Density-matrix conditions for an open chain of 6 sites in the Hubbard model

The six sites have one orbital each, and the five bonds are 1–2–3–4–5–6. The Hamiltonian is H = −t Σ hᵢⱼ + U Σ nᵢ↑nᵢ↓, where hᵢⱼ = Σσ (c†ᵢσ cⱼσ + h.c.) hops along a bond. Here t = 1 and U = 8, so energies are in units of t.

We bound E₀, the lowest energy of this finite lattice model with five electrons and any spin, by minimizing ⟨H⟩ under conditions that every two-electron density matrix obeys. The dual solutions are verified in interval arithmetic.

Bounds are rounded outwards (lower ones down, upper ones up). Gaps, gains and their percentages come from the printed numbers, and those marked ≤ are rounded up.

The one-electron levels are ±1.802, ±1.247 and ±0.445, so five free electrons leave an open shell, with one in the orbital at −0.445. The best determinant found gives E₀ ≤ −2.187 and a Lanczos vector of spin 1/2 over 300 determinants gives E₀ ≤ −3.080, a correlation energy of 0.893.

Averaged over spin rotations and the symmetry (1↔6, 2↔5, 3↔4), the one- and two-electron density matrices have 201 distinct entries, which fix ⟨H⟩ and are tied by ⟨Σnᵢ⟩ = 5 and ⟨c†c(Σnᵢ − 5)⟩ = 0. Condition D asks for ⟨A†A⟩ ≥ 0 for every combination A of products cc, which gives blocks of 21 singlet and 15 triplet pairs. Alone, it lets all 10 electron pairs take the ground state of two electrons with the one-body terms divided by 4. That energy is at least −0.7693 for a singlet and −0.7623 for a triplet, so E₀ ≥ 10×(−0.7693) = −7.6930. This puts 3.71 electrons in one orbital.

Q does the same for c†c†, and G for c†c less a constant, with 36 charge and 36 spin operators. T1 and T2 ask for ⟨A†A + AA†⟩ ≥ 0 with A made of ccc or of c†cc, in which three-electron terms cancel; T2 has 216 spin-½ and 90 spin-3/2 operators. Symmetry splits the blocks further.

conditions | largest block | seconds | E₀ ≥ | gap/correlation energy
DQ | 12 | 0.09 | −4.662 | 177%
DG | 18 | 0.1 | −3.804 | 81%
DQG | 18 | 0.2 | −3.661 | 65%
DQG + T1 | 35 | 0.3 | −3.340 | 29%
DQG + T2 terms within a bond | 18 | 0.2 | −3.522 | 49%
DQG + T2 terms on any two sites | 48 | 0.3 | −3.295 | 24%
DQG + T1 + T2 | 108 | 1.3 | −3.140 | 6.7%
DQG at Sᶻ = ½, without the spin average | 36 | 0.7 | −3.532 | 51%

The optima found violate the missing conditions by these lowest eigenvalues, for A with a unit vector of coefficients over distinct products of spin orbitals.

optimum | Q (singlet, triplet) | G (charge, spin) | T1 (spin ½, 3/2) | T2 (spin ½, 3/2)
D | −1.4, −1.4 | −2.8, −5.6 | −1.5, −1.5 | −5.6, −5.6
DQ | imposed | −0.28, −0.46 | −0.16, −0.11 | −0.48, −0.50
DG | −0.066, ≥ 0 | imposed | −0.11, −0.033 | −0.15, −0.054
DQG | imposed | imposed | −0.081, −0.030 | −0.099, −0.058
DQG + T1 | imposed | imposed | imposed | −0.039, −0.038

A most violated T2 operator at the DQG optimum has 4%, 61% and 35% of its weight on one, two and three sites. Of the 0.521 that T1 and T2 gain together, T1 alone brings 62% and T2 within bonds 27%. Taking one block out of DQG lowers its unrounded bound by 1.508 for D's singlets, 0.246 for G's spin block, 0.142 for Q's singlets, 0.048 for G's charge block and 0.027 for D's triplets, and by under 0.001 for Q's triplets. Some of the uncertified optimal moments compare with the symmetry-averaged trial state's as follows.

moment | DQ | DQG | all five | trial state
⟨n₁⟩ | 0.840 | 0.878 | 0.900 | 0.907
⟨n₂⟩ | 0.831 | 0.822 | 0.835 | 0.836
⟨n₃⟩ | 0.829 | 0.801 | 0.765 | 0.756
⟨n₁↑n₁↓⟩ | 0.006 | 0.009 | 0.015 | 0.016
⟨n₂↑n₂↓⟩ | 0.012 | 0.018 | 0.030 | 0.030
⟨n₃↑n₃↓⟩ | 0.007 | 0.014 | 0.024 | 0.024
⟨h₁₂⟩ | 1.143 | 0.888 | 0.844 | 0.837
⟨h₂₃⟩ | 0.931 | 0.859 | 0.841 | 0.818
⟨h₃₄⟩ | 0.920 | 0.826 | 0.885 | 0.879
⟨S₁·S₂⟩ | −0.707 | −0.379 | −0.395 | −0.414
⟨S₂·S₃⟩ | −0.454 | −0.264 | −0.227 | −0.220
⟨S₃·S₄⟩ | −0.438 | −0.223 | −0.211 | −0.200
natural occupation 2 | 1.792 | 1.538 | 1.522 | 1.524
natural occupation 3 | 0.805 | 0.867 | 0.908 | 0.947
natural occupation 4 | 0.207 | 0.392 | 0.403 | 0.411

As the electron number N varies, the first three rungs give these lower bounds.

N | best determinant | trial spin | E₀ ≤ | DQ | DG | DQG | last gap/correlation energy
2 | −3.04891 | 0 | −3.15264 | −3.15266 | −3.15265 | −3.15265 | ≤0.01%
3 | −3.493 | 1/2 | −3.828 | −4.153 | −3.922 | −3.908 | 24%
4 | −3.071 | 0 | −3.864 | −4.786 | −4.145 | −4.114 | 32%
5 | −2.187 | 1/2 | −3.080 | −4.662 | −3.804 | −3.661 | 65%
6 | −1.234 | 0 | −1.768 | −3.191 | −1.989 | −1.973 | 38%
7 | 5.813 | 1/2 | 4.920 | 3.338 | 2.721 | 4.339 | 65%